A Coulomb centre in an anisotropic trap

(a) A particle in three dimensions has H = p₁² + p₂² + p₃² − 2/r + y², with ħ = 1 and momenta p₁, p₂, p₃ along x, y, z. Enclose its lowest energy E₀.
(b) As in (a), with H = p₁² + p₂² + p₃² − 2/r + 4y².

Bounds are rounded outwards (lower ones down, upper ones up). Gaps and percentages come from the rounded numbers as printed.

(a) Split the coefficient of pᵢ² as sᵢ² + tᵢ². Expanding Σ‖(sᵢ∂ᵢ + κxᵢ/r)ψ‖² ≥ 0 gives Σsᵢ²pᵢ² ≥ (κ/r)Σsᵢ(1 − xᵢ²/r²) − κ², and the last sum is at least that of the two smallest sᵢ, so κ can be set to cancel the Coulomb term. The rest of each kinetic term goes to the trap, as t²p² + w²x² ≥ tw.

All of the kinetic energy: s = (1, 1, 1) needs κ = 2/(1 + 1) = 1, so E₀ ≥ −1.

One share for all axes: s = (12/13, 12/13, 12/13) leaves t = (5/13, 5/13, 5/13), and needs κ = 2/(12/13 + 12/13) = 13/12, so E₀ ≥ −169/144 + 5/13 = −1477/1872 > −0.789.

A share for each axis: s = (1, 4/5, 1) leaves t = (0, 3/5, 0), and needs κ = 2/(4/5 + 1) = 10/9, so E₀ ≥ −100/81 + 3/5 = −257/405 > −0.635.

A radial state sees the averages over the axes, (−∇² + V) with V = r²/3 − 2/r; call the bracket's lowest level ε. Take ψ = (1 + 2r)φ with φ = e^(−2r), so that ψ′/φ = −4r. Averaging over the normalized φ², ⟨rⁿ⁺¹⟩/⟨rⁿ⟩ = (n + 3)/4, so ⟨1/r⟩ = 2, ⟨r⟩ = 3/4, ⟨r²⟩ = 3/4, ⟨r³⟩ = 15/16 and ⟨r⁴⟩ = 45/32. Then
  norm = ⟨4r² + 4r + 1⟩ = 3 + 3 + 1 = 7
  kinetic = ⟨16r²⟩ = 12
  potential = ⟨4r⁴/3 + 4r³/3 + r²/3 − 8r − 8 − 2/r⟩ = 15/8 + 5/4 + 1/4 − 6 − 8 − 4 = −117/8
and ε ≤ (12 − 117/8)/7 = −3/8 = −0.375. Hence E₀ ≤ ε ≤ −3/8 = −0.375.

So −0.635 ≤ E₀ ≤ −0.375, a gap of 16% of the kinetic energy (1.59). Numerically (uncertified) E₀ ≈ −0.4918. On the same scale the lower bounds −1.000, −0.789 and −0.635 miss it by 32%, 19% and 9.0%, and the upper by 7.3%.

(b) All of the kinetic energy: s = (1, 1, 1) needs κ = 2/(1 + 1) = 1, so E₀ ≥ −1.

One share for all axes: s = (4/5, 4/5, 4/5) leaves t = (3/5, 3/5, 3/5), and needs κ = 2/(4/5 + 4/5) = 5/4, so E₀ ≥ −25/16 + 6/5 = −29/80 > −0.37.

A share for each axis: s = (1, 3/5, 1) leaves t = (0, 4/5, 0), and needs κ = 2/(3/5 + 1) = 5/4, so E₀ ≥ −25/16 + 8/5 = 3/80 > 0.03.

A radial state sees the averages over the axes, (−∇² + V) with V = 4r²/3 − 2/r; call the bracket's lowest level ε. Take ψ = (1 + 5r/2)φ with φ = e^(−5r/2), so that ψ′/φ = −25r/4. Averaging over the normalized φ², ⟨rⁿ⁺¹⟩/⟨rⁿ⟩ = (n + 3)/5, so ⟨1/r⟩ = 5/2, ⟨r⟩ = 3/5, ⟨r²⟩ = 12/25, ⟨r³⟩ = 12/25 and ⟨r⁴⟩ = 72/125. Then
  norm = ⟨25r²/4 + 5r + 1⟩ = 3 + 3 + 1 = 7
  kinetic = ⟨625r²/16⟩ = 75/4
  potential = ⟨25r⁴/3 + 20r³/3 + 4r²/3 − 25r/2 − 10 − 2/r⟩ = 24/5 + 16/5 + 16/25 − 15/2 − 10 − 5 = −693/50
and ε ≤ (75/4 − 693/50)/7 = 489/700 < 0.70. Hence E₀ ≤ ε ≤ 489/700 < 0.70.

So 0.03 ≤ E₀ ≤ 0.70, a gap of 30% of the kinetic energy (2.22). Numerically (uncertified) E₀ ≈ 0.304. On the same scale the lower bounds −1.00, −0.37 and 0.03 miss it by 59%, 30% and 12%, and the upper by 18%.